Ground state of 20 particles with the inverse-cube repulsion 1/r³ on an open cylinder

20 identical classical particles lie on the cylinder ρ = 1, 0 ≤ z ≤ 2 (ρ is the distance from the z axis). Each of the 190 pairs adds v = 1/r³, with r the straight-line distance. Enclose the lowest energy E₀ over all configurations.

Bounds, including the cost of any other n, are rounded outwards (lower ones down, upper ones up). Gaps come from the printed bounds.

The tangent in r² at r = 2.05 gives v ≥ 0.29018 − 0.041431r² (rounded outwards). All points lie in a ball of squared radius 2, so Σ_pairs r² ≤ 800, and E₀ ≥ 21.9. A regular 20-gon at ρ = 1 has the distances 0.313, 0.618, 0.908, 1.176, 1.414, 1.618, 1.782, 1.902, 1.975, 2. Unrounded, they give v = 32.65, 4.236, 1.336, 0.6155, 0.3536, 0.2361, 0.1767, 0.1453, 0.1297, 0.1250, so E₀ ≤ 799.

The best of 600 numerical descents (point group C2v), with its particles grouped by place on the meridian, and with distances and energies from the unrounded positions:
particles | ρ | z | azimuths φ (°) | nearest r | Σv within
7 | 1 | 0 | 0 52 104 156 207 258 309 | 0.86 to 0.88 | 13.4924
6 | 1 | 1 | 15 74 133 192 253 314 | 0.98 to 1 | 7.5383
7 | 1 | 2 | 0 52 104 156 207 258 309 | 0.86 to 0.88 | 13.4924
Pairs between rows add 14.0747 (1 with 2), 3.7242 (1 with 3), 14.0747 (2 with 3). The total, verified and rounded up, gives E₀ ≤ 66.397.

Let K(x, x′) = Σ_m K_m(s, s′) cos m(φ − φ′), s being the place on the meridian. If each K_m is a positive semidefinite form in a few functions of s, then Σ_ij K, with i = j included, is a sum of squares. Subtracting it and sharing the one-body terms among the pairs gives E₀ ≥ 190 min [v − 2K(x, x′) + W(x) + W(x′)] with W = −K(x, x)/19. With functions adapted to the trial configuration above, a semidefinite program picks K at sampled positions, and the minimum is then bounded rigorously on small cells that cover all positions. Its dual, the relaxed optimum, is a pair distribution that no configuration need have. The table gives its (uncertified) particle count and mean z in zones cut midway between the rows above. Gaps are relative to 20a|v′(a)| = 90.8, with a = 0.871 the median nearest distance.
functions for m = 0, 1, … | relaxed optimum | lower bound | gap | seconds
4 2 2 | 8.18 at 0.01, 3.82 at 1.01, 8 at 2 | 40.7 | 28% | 4.2
5 3 3 2 1 | 7.97 at ≈0, 4.08 at 1, 7.95 at 2 | 55.3 | 12% | 4.1
6 5 5 4 3 3 1 | 6.88 at ≈0, 6.23 at 1, 6.89 at 2 | 65.29 | 1.2% | 6.1
8 7 7 6 6 5 5 4 3 | 6.91 at ≈0, 6.18 at 1, 6.91 at 2 | 66.197 | 0.22% | 7.8
11 9 9 9 9 8 8 7 6 6 5 3 1 | 6.93 at ≈0, 6.15 at 1, 6.92 at 2 | 66.255 | 0.16% | 12

A harmonic costs nothing on a thin ring where its own sum vanishes. On the trial's first row of 7, the unrounded angles give Σ_ij cos m(φ − φ′) = 0.002, 2×10⁻⁵, 4×10⁻⁷, 3×10⁻⁷, 3×10⁻⁵, 0.07, 48.82, 0.12, 0.0007, 9×10⁻⁶, 1×10⁻⁶, 9×10⁻⁶ for m = 1 to 12. Of the best kernel's gap of 0.142 (with shares from unrounded values), 70% is the trial's Σ_ij K, led by m = 6 (29%), m = 7 (23%), m = 0 (10%) and m = 1 (5%). Passing from sampled positions to whole cells loses 19%, and the rest is pairs above the minimum.

The number n of particles with 0.5 < z < 1.5 is 6 in the trial and 6.15 in the best kernel's relaxed optimum. Once n is fixed, pairs with two, one or no particles there can have separate minima. For n = 6 a new kernel gives 15 × 0.208223 + 84 × 0.353831 + 91 × 0.368096 ≥ 66.341. One more kernel is made for n = 0 to 5 together and one for n = 7 to 20 together (36 s in all), and each n takes the best bound from any kernel, the earlier ones included:
n | E, at least
0 to 3 | 70.361
4 | 69.163
5 | 67.603
6 | 66.341
7 | 67.281
8 | 68.911
9 to 20 | 70.427
Every ground state thus has n = 6, and any other n costs at least 0.88 more. In all, 66.341 ≤ E₀ ≤ 66.397, a gap of 0.062% against the tangent's 49%.